Casimir inequalities for the spin-(½, 2, 2, ½) Heisenberg dimer–plaquette chain

Each cell n ∈ ℤ has spins aₙ, bₙ, cₙ and dₙ of lengths ½, 2, 2 and ½ (ħ = 1), and

H = Σₙ [2 (aₙ·bₙ + aₙ·cₙ + bₙ·dₙ + cₙ·dₙ) + 3 bₙ·cₙ + 4 dₙ·aₙ₊₁].

Bound the ground-state energy per cell, e, in exact rationals by adding angular momenta.

Averaged over n, let x = ⟨aₙ·bₙ + aₙ·cₙ + bₙ·dₙ + cₙ·dₙ⟩/4, y = ⟨bₙ·cₙ⟩ and z = ⟨dₙ·aₙ₊₁⟩, so that e = 8x + 3y + 4z. A block here is two groups of spins, with one coupling inside each and one between them. The pairs in a group of total length A add up to [A(A + 1) − Σs(s + 1)]/2, and groups of lengths A ≥ B have a scalar product in [−B(A + 1), AB]. A block's lowest level, averaged over its images under the lattice's symmetries, is a linear inequality on the means, and a linear program combines these.

Single bonds give x ≥ −3/2, y ≥ −6 and z ≥ −3/4, so e ≥ −12 − 18 − 3 = −33.

Blocks of three spins:
- (a₁ + b₁ + c₁)² ≥ 3/4 (spin ½ or more) puts its three pairs' sum at or above (3/4 − 3/4 − 2×6)/2, so 2x + y ≥ −6 (the last optimum had −9).
- With b₁ + c₁ of length 0, 1, 2, 3 or 4, 4 a₁·(b₁ + c₁) + b₁·c₁ is at least −6, −9, −9, −8 or −6, so 8x + y ≥ −9 (was −18).
Then e = (8/3)(2x + y) + (1/3)(8x + y) + 4z ≥ −16 − 3 − 3 = −22. An optimal point is x = −1/2, y = −5, z = −3/4. Such blocks of four, five or six gain nothing in x, y and z alone.

Bring in the uncoupled p = ⟨bₙ·aₙ₊₁ + cₙ·aₙ₊₁ + dₙ·bₙ₊₁ + dₙ·cₙ₊₁⟩/4, which must cancel in the end:
- With b₁ + c₁ + a₂ of length ½, 3/2, 5/2, 7/2 or 9/2, 3 d₁·(b₁ + c₁ + a₂) + b₁·c₁ + b₁·a₂ + c₁·a₂ is at least −33/4, −33/4, −29/4, −21/4 or −9/4, so 6x + y + 3z + 2p ≥ −33/4.
- With b₁ + c₁ of length 0, 1, 2, 3 or 4, −2 a₂·(b₁ + c₁) + b₁·c₁ is at least −6, −6, −5, −3 or 0, so y − 4p ≥ −6.
Then e = 2(2x + y) + (2/3)(6x + y + 3z + 2p) + (1/3)(y − 4p) + 2z ≥ −12 − 11/2 − 2 − 3/2 = −21. An optimal point is x = 0, y = −6, z = −3/4, p = 0.

All two-group blocks of up to six among seven consecutive spins (ordered a₁, b₁, c₁, d₁, a₂, …), with 11 unknowns, stay at −21. The uncoupled p was picked with hindsight, by trying subsets of the means in this program's certificate.

From above, take products of blocks in which two groups at full length are coupled to their least total spin. The projection theorem gives the moments, and a bond between blocks has their product. Periods of 1 and 2 cells were searched.
- Single spins, repeated every cell: point a₁, c₁ up and b₁, d₁ down. Then x = (−2×1 + 2×1)/4 = 0, y = −4 and z = −1/4, so e ≤ −13.
- Pairs, repeated every cell: couple b₁ with c₁ to a singlet, so that ⟨b₁·c₁⟩ = −6; couple d₁ with a₂ to a singlet, so that ⟨d₁·a₂⟩ = −3/4. Then x = 0, y = −6 and z = −3/4, so e ≤ −21.

The bounds meet: e = −21 exactly, and the last trial state is a ground state. Every ground state has z = −3/4, 2x + y = −6, y − 4p = −6 and 6x + y + 3z + 2p = −33/4.